The monomer–dimer gas on a three-dimensional net with coordination 5, 6 and 7

The infinite net has sites A, B and C in each cell (r₁,r₂,r₃). The bonds are A–B, A–B(0,1,0), A–C, A–C(0,0,−1), A–C(0,1,−1), B–B(1,0,0), B–C, B–C(0,−1,0), C–C(1,0,0) and their translates, where a bare letter means cell 0. Dimers cover bonds, no two sharing a site, with activity z = 1. Bound the pressure p = lim (ln Z)/N per site.

Bounds are rounded outwards (lower ones down, upper ones up). Gaps and percentages come from the printed numbers.

By Heilmann–Lieb the matching polynomial's roots are real, with squares x ≤ 4(7 − 1) = 24. So p is the mean of g(x) = ½ ln(1 + x), whose derivatives alternate in sign. By Godsil, ⟨xᵏ⟩ counts closed walks of length 2k on the tree of self-avoiding paths.

From A, the paths of 1, 2, … steps number 5, 28, 138, 670, 3254, and the closed walks of 2, 4, … steps 5, 5² + 2×5 + 3×6 = 53, 5³ + 2×5×28 + 2×5² + 3×6² + 138 = 701, then 10291 and 160489.
From B, the paths of 1, 2, … steps number 6, 30, 150, 730, 3534, and the closed walks of 2, 4, … steps 6, 6² + 2×4 + 2×5 + 2×6 = 66, 6³ + 2×6×30 + 2×4² + 2×5² + 2×6² + 150 = 880, then 12926 and 201248.
From C, the paths of 1, 2, … steps number 7, 34, 166, 810, 3918, and the closed walks of 2, 4, … steps 7, 7² + 3×4 + 2×5 + 2×6 = 83, 7³ + 2×7×34 + 3×4² + 2×5² + 2×6² + 166 = 1155, then 17425 and 276191.
With two rings of 3 bonds per cell, the mean first departs from that on the tree of all non-reversing paths at k = 3: 916 − 6×2/3 = 912.

For k = 0, 1, …, the moments mₖ = ⟨xᵏ⟩ begin 1, 6, 202/3, 912, 40642/3, 637928/3, 10387396/3, 173631140/3. The means of (24 − x)xᵏ begin 18, 230/3, 704, 25022/3, 337480/3, 4922876/3.

A Gauss, Radau or Lobatto rule replaces the spectrum by a few weighted nodes with the same moments up to order K, fixing none, one or both ends of x's range as nodes. The others are the roots of a polynomial that is orthogonal under the weight which vanishes at those ends. The rule integrates a Hermite interpolant of g, whose remainder has one sign, so rules with a node at 0 give lower bounds and the others upper bounds.
K = 1: Lobatto gives (3/4) g(0) + (1/4) g(24), so p ≥ 0.402.
   Gauss gives g(6), so p ≤ 0.973.
K = 2: Radau gives (47/101) g(0) + (54/101) g(101/9), so p ≥ 0.669.
   Radau gives (486/533) g(115/27) + (47/533) g(24) ≈ 0.757 + 0.142, so p ≤ 0.899.
K = 3: Lobatto gives 0.4021 g(0) + 0.5635 g(1056/115) + 0.03441 g(24) ≈ 0 + 0.654 + 0.055, so p ≥ 0.709.
   Gauss, from the roots of 141x² − 2286x + 4222, gives 0.6761 g(2.126) + 0.3239 g(14.09) ≈ 0.385 + 0.440, so p ≤ 0.825.
K = 4: Radau, from the roots of 2111x² − 44721x + 180997, gives 0.3028 g(0) + 0.4832 g(5.449) + 0.21399 g(15.736) ≈ 0 + 0.450 + 0.301, so p ≥ 0.751.
   Radau, from the roots of 15287x² − 216357x + 323629, gives 0.6151 g(1.700) + 0.37101 g(12.453) + 0.01392 g(24) ≈ 0.3055 + 0.4822 + 0.0224, so p ≤ 0.811.
K = 5: Lobatto, from the roots of 323629x² − 6193484x + 21664319, gives 0.2750 g(0) + 0.46245 g(4.607) + 0.25691 g(14.53) + 0.0056842 g(24) ≈ 0 + 0.399 + 0.352 + 0.009, so p ≥ 0.760.
   Gauss, from the roots of 164435x³ − 4295814x² + 27268279x − 24322918, gives 0.49394 g(1.063) + 0.35561 g(8.309) + 0.15045 g(16.75) ≈ 0.179 + 0.397 + 0.216, so p ≤ 0.792.

Gaps are relative to the last row's midpoint, p ≈ 0.778, and K = 9 is skipped.
K | p ≥ | p ≤ | gap/p
6 | 0.770 | 0.788 | 2.3%
7 | 0.7728 | 0.7827 | 1.3%
8 | 0.7759 | 0.7815 | 0.72%
10 | 0.7775 | 0.7795 | 0.26%
11 | 0.7777 | 0.7789 | 0.15%
These rules and 11 exact moments took 5 s. The Mayer series begins 3 − 101/6 + 152 − 20321/12 ≈ −1555, with growing terms. At K = 8, knowing only x ≤ 48 gives p ≤ 0.7822, and having no ceiling p ≤ 0.7827, which multiply the gap by 1.1 and 1.2.

The covered share of the sites is ρ = ⟨zx/(1 + zx)⟩. Its derivatives in x alternate too, and the rules without the top node are Padé approximants. These are the first few.
ρ ≤ 6z/(1 + 6z) ≤ 0.8572
ρ ≥ 54z/(9 + 101z) ≥ 0.4909
ρ ≤ (846z + 4222z²)/(141 + 2286z + 4222z²) ≤ 0.7623
ρ ≥ (37998z + 378556z²)/(6333 + 134163z + 542991z²) ≥ 0.6094
ρ ≤ (2959830z + 44108782z² + 72968754z³)/(493305 + 12887442z + 81804837z² + 72968754z³) ≤ 0.7139
K = 11 gives 0.6731 ≤ ρ ≤ 0.6791. The Bethe approximation, which ignores rings, gives p ≈ 0.7795, and that lies 0.077% of p above the upper bound.